Bound states of a waveguide junction with four leads

· · · ↑ · A · ·
· · B C D E · ·
· F G · H · · ↑
← I J K L M N O
· · P · · Q · ·
· ← R · · · · ·

The lettered columns are 4, 4, 3, 5, 4, 4 and 3 wide, and the rows, from the top, 3, 3, 5, 5, 4 and 4 high. Each arrow continues its row or column to infinity. With hard walls, bound the eigenvalues λₙ of −∇² below the continuum.

Bounds are rounded outwards (lower ones down, upper ones up). Gaps and binding energies come from the printed numbers.

The leads are 3, 4 and 5 wide, so the continuum's edge is π²/25 = 0.3947842. Hersch's method gives each shared border its own number p, and adds p∫ψ² over that border to the energy on one side and −p∫ψ² on the other, which changes nothing in total. Each piece then separates into intervals with these Robin coefficients at their ends (∞ at walls), and λ₁ is at least the lowest piece's level. The table gives each interval's two coefficients and its ground state, with rounded constants and coordinates measured within the piece, and adds up the exact levels, each rounded down.

piece | x ends: ground state | y ends: ground state | level ≥
A | (∞, ∞): sin(πx/4) | (−0.68, ∞): sinh(0.654(3−y)) | 0.616 − 0.428 = 0.188
B | (∞, 0.68): sin(0.604x) | (−0.49, ∞): sinh(0.415(3−y)) | 0.364 − 0.173 = 0.191
C | (−0.68, 0.25): cosh(0.690(3−x) + 0.38) | (∞, 0.96): sin(0.813y) | −0.477 + 0.660 = 0.183
D | (−0.25, 0.64): sinh(0.226(5−x) + 0.37) | (−0.06, ∞): sin(0.482(3−y)) | −0.052 + 0.232 = 0.180
E | (−0.64, ∞): sinh(0.632(4−x)) | (∞, 0.68): sin(0.766y) | −0.400 + 0.586 = 0.186
F | (∞, −0.05): sin(0.358x) | (−0.1, ∞): sin(0.233(5−y)) | 0.128 + 0.054 = 0.182
G | (0.05, ∞): sin(0.422(4−x)) | (−0.13, 0.49): sin(0.0719(5−y) + 0.15) | 0.178 + 0.005 = 0.183
H | (∞, ∞): sin(πx/5) | (−0.45, 0.06): cosh(0.457(5−y) + 0.13) | 0.394 − 0.210 = 0.184
I | (0.46, −0.06): sin(0.215x + 0.44) | (∞, 0.1): sin(0.367y) | 0.046 + 0.134 = 0.180
J | (0.06, 0.44): cos(0.295x − 0.20) | (0.65, 0.13): sin(0.306y + 0.44) | 0.087 + 0.093 = 0.180
K | (−0.44, 0.2): cosh(0.462(3−x) + 0.46) | (∞, ∞): sin(πy/5) | −0.214 + 0.394 = 0.180
L | (−0.2, 0.27): sinh(0.190(5−x) + 0.87) | (∞, 0.45): sin(0.467y) | −0.037 + 0.218 = 0.181
M | (−0.27, 0.46): sinh(0.249(4−x) + 0.61) | (0.66, ∞): sin(0.499(5−y)) | −0.062 + 0.248 = 0.186
N | (−0.46, 0.42): cosh(0.461(4−x) + 1.5) | (∞, ∞): sin(πy/5) | −0.213 + 0.394 = 0.181
O | (−0.42, ∞): sinh(0.302(3−x)) | (∞, 0.96): sin(0.528y) | −0.092 + 0.278 = 0.186
P | (∞, ∞): sin(πx/4) | (0.45, −0.65): cosh(0.651y + 0.85) | 0.616 − 0.425 = 0.191
Q | (∞, ∞): sin(πx/4) | (∞, −0.66): sinh(0.653y) | 0.616 − 0.427 = 0.189
R | (0.66, ∞): sin(0.601(4−x)) | (∞, −0.45): sinh(0.420y) | 0.360 − 0.177 = 0.183

The lead at I, with p = −0.46, has π²/25 − 0.46² ≥ 0.183, the lead at R, with p = −0.66, has π²/16 − 0.66² ≥ 0.181 and the leads at C and O, with p = −0.96, have π²/9 − 0.96² ≥ 0.175. So λ₁ ≥ 0.175.

Cutting off a lead 1.5 widths down with a Robin wall of coefficient κ leaves a tail that costs at least its threshold minus κ². So λₙ is at least the smaller of that and the cut region's n-th level, which finite elements bound by Lehmann–Goerisch. The same functions, with tails that decay at the rate κ, give upper bounds. Binding is the edge minus the upper bound.

n | widest lead's κ | lower | upper | binding/edge | gap/binding
1 | 0.4397 | 0.201332 | 0.201336 | 49.0% | 0.0021%
2 | 0.3014 | 0.303885 | 0.303894 | 23.0% | 0.0099%
3 | 0.01988 | 0.394373 | 0.394385 | 0.10% | 3.0%

Neumann cuts at the arrows' tails (Robin ones in narrower leads) leave level 4 at or above 0.4224, so exactly three levels lie below the edge. The maps give the trial probabilities in percent (uncertified), with the sign of ψ, or ± where both signs matter.

n = 1, with 2% in the leads:
 ·  ·  ·  · <1  ·  ·
 · <1 <1 <1 <1  ·  ·
16 18  · <1  ·  ·  ·
26 34  3 <1 <1 <1 <1
 ·  1  ·  · <1  ·  ·
 · <1  ·  ·  ·  ·  ·

n = 2, with under 1% in the leads:
  ·   ·   ·   ·  <1   ·   ·
  ·  <1  <1  <1  <1   ·   ·
 −1  −1   · +12   ·   ·   ·
 −1  ±1  +6 +52 +22  +3  <1
  ·  <1   ·   ·  +1   ·   ·
  ·  <1   ·   ·   ·   ·   ·

n = 3, with 22% in the leads:
  ·   ·   ·   ·  <1   ·   ·
  ·  <1  <1  <1  <1   ·   ·
 +5  +3   ·  −2   ·   ·   ·
 +3 −14 −10  ±5 +20 +12  +1
  ·  −1   ·   ·  +2   ·   ·
  ·  <1   ·   ·   ·   ·   ·